The spectral gap from a supersymmetric partner

(a) On the line let W = 3x³/2 + (1/2)x|x| − x/4 and H₋ = −d²/dx² + W² − W′. Its gap Δ is the slowest relaxation rate of the diffusion dX = −2W(X)dt + √2·dB. Bound Δ.
(b) As in (a), with W = 3x³/2 + x|x| − x/4.
(c) As in (a), with W = 3x³/2 + 2x|x| − x/4.

Bounds are rounded outwards (lower ones down, upper ones up). Percentages come from the rounded numbers as printed.

(a) With Q = d/dx + W, H₋ = Q†Q annihilates the normalizable exp(−∫W). QQ† has the same spectrum without that zero, so Δ is the lowest level of H = QQ† = −d²/dx² + V, with V = W² + W′. V and its ground state are even, so only x > 0 is written. For x > 0, V = 9x⁶/4 + 3x⁵/2 − x⁴/2 − x³/4 + 73x²/16 + x − 1/4.

The Bakry–Émery bound Δ ≥ inf 2W′ says nothing, as 2W′ = 9x² + 2x − 1/2 gets down to about −0.50.

For real w(x), integrating ‖ψ′ + wψ‖² by parts gives H = A†A + U, with A = d/dx + w and U = V + w′ − w² (w(0) = 0 leaves no boundary term). As A†A ≥ 0, Δ ≥ inf U, and a number lies under U if the difference can be written with no negative term.

With w = ax, U = 9x⁶/4 + 3x⁵/2 − x⁴/2 − x³/4 + (73/16 − a²)x² + x + a − 1/4, and inf U is largest near a = 2.55. For w = 38x/15,
  w′ = 38/15 and w² = 1444x²/225
  U = 9x⁶/4 + 3x⁵/2 − x⁴/2 − x³/4 − 6679x²/3600 + x + 137/60
  U − 137/60 = x(x − 3/5)²(9x³/4 + 21x²/5 + 373x/100 + 1357/500) + 1057x²/18000 + 287x/12500 ≥ 0
so Δ ≥ 137/60 > 2.283.

No orthogonality is needed for an upper bound on the partner. The state ψ = e^(−a²x²/2) has ⟨xⁿ⁺²⟩/⟨xⁿ⟩ = (n + 1)/(2a²) and ⟨x⟩ = 1/(√π·a), and kinetic energy a²/2. So ⟨H⟩ = a²/2 + 135/(32a⁶) + 3/(√π·a⁵) − 3/(8a⁴) − 1/(4√π·a³) + 73/(32a²) + 1/(√π·a) − 1/4, which has a minimum near a = 1.74, and a = 7/4 gives Δ ≤ 49/32 + 17280/117649 + 3072/(16807√π) − 96/2401 − 16/(343√π) + 73/98 + 4/(7√π) − 1/4 < 2.533.

So 2.283 ≤ Δ ≤ 2.533, a gap of 10% of Δ itself. Numerically (uncertified) Δ ≈ 2.5097. On the same scale the lower bound misses it by 9.0%, and the upper by 0.93%.

(b) For x > 0, V = 9x⁶/4 + 3x⁵ + x⁴/4 − x³/2 + 73x²/16 + 2x − 1/4.

The Bakry–Émery bound Δ ≥ inf 2W′ says nothing, as 2W′ = 9x² + 4x − 1/2 gets down to about −0.50.

With w = ax, U = 9x⁶/4 + 3x⁵ + x⁴/4 − x³/2 + (73/16 − a²)x² + 2x + a − 1/4, and inf U is largest near a = 2.94. For w = 29x/10,
  w′ = 29/10 and w² = 841x²/100
  U = 9x⁶/4 + 3x⁵ + x⁴/4 − x³/2 − 1539x²/400 + 2x + 53/20
  U − 53/20 = x²(x − 2/3)²(9x²/4 + 6x + 29/4) + (13/2)x(x − 11/20)² + 289x²/3600 + 27x/800 ≥ 0
so Δ ≥ 53/20 = 2.65.

The state ψ = e^(−a²x²/2) has ⟨xⁿ⁺²⟩/⟨xⁿ⟩ = (n + 1)/(2a²) and ⟨x⟩ = 1/(√π·a), and kinetic energy a²/2. So ⟨H⟩ = a²/2 + 135/(32a⁶) + 6/(√π·a⁵) + 3/(16a⁴) − 1/(2√π·a³) + 73/(32a²) + 2/(√π·a) − 1/4, which has a minimum near a = 1.84, and a = 9/5 gives Δ ≤ 81/50 + 78125/629856 + 6250/(19683√π) + 625/34992 − 125/(1458√π) + 1825/2592 + 10/(9√π) − 1/4 < 2.974.

So 2.650 ≤ Δ ≤ 2.974, a gap of 11% of Δ itself. Numerically (uncertified) Δ ≈ 2.9496. On the same scale the lower bound misses it by 10%, and the upper by 0.83%.

(c) For x > 0, V = 9x⁶/4 + 6x⁵ + 13x⁴/4 − x³ + 73x²/16 + 4x − 1/4.

The Bakry–Émery bound Δ ≥ inf 2W′ says nothing, as 2W′ = 9x² + 8x − 1/2 gets down to about −0.50.

With w = ax, U = 9x⁶/4 + 6x⁵ + 13x⁴/4 − x³ + (73/16 − a²)x² + 4x + a − 1/4, and inf U is largest near a = 3.66. For w = 73x/20,
  w′ = 73/20 and w² = 5329x²/400
  U = 9x⁶/4 + 6x⁵ + 13x⁴/4 − x³ − 219x²/25 + 4x + 17/5
  U − 17/5 = x(x − 3/5)²(9x³/4 + 87x²/10 + 343x/27 + 100/9) + 119x⁴/675 + x³/750 ≥ 0
so Δ ≥ 17/5 = 3.4.

With w = kx³ + bx² + ax, U = (9/4 − k²)x⁶ + (6 − 2bk)x⁵ + (−2ak − b² + 13/4)x⁴ − (2ab + 1)x³ + (−a² + 3k + 73/16)x² + (2b + 4)x + a − 1/4, and inf U is largest near a = 3.89, b = −1.20 and k = 1.50. For w = 3x³/2 − 13x²/10 + 39x/10,
  w′ = 9x²/2 − 13x/5 + 39/10 and w² = 9x⁶/4 − 39x⁵/10 + 1339x⁴/100 − 507x³/50 + 1521x²/100
  U = 99x⁵/10 − 507x⁴/50 + 457x³/50 − 2459x²/400 + 7x/5 + 73/20
  U − 231/64 = (x − 1/2)²[(99/10)x(x − 2/165)² + 34367x/5500 + 13/80] + 7x³/40 ≥ 0
so Δ ≥ 231/64 > 3.609.

The state ψ = e^(−a²x²/2) has ⟨xⁿ⁺²⟩/⟨xⁿ⟩ = (n + 1)/(2a²) and ⟨x⟩ = 1/(√π·a), and kinetic energy a²/2. So ⟨H⟩ = a²/2 + 135/(32a⁶) + 12/(√π·a⁵) + 39/(16a⁴) − 1/(√π·a³) + 73/(32a²) + 4/(√π·a) − 1/4, which has a minimum near a = 2.01, and a = 2 gives Δ ≤ 2 + 135/2048 + 3/(8√π) + 39/256 − 1/(8√π) + 73/128 + 2/√π − 1/4 < 3.809.

So 3.609 ≤ Δ ≤ 3.809, a gap of 5.3% of Δ itself. Numerically (uncertified) Δ ≈ 3.7893. On the same scale the lower bounds 3.400 and 3.609 miss it by 10% and 4.8%, and the upper by 0.52%.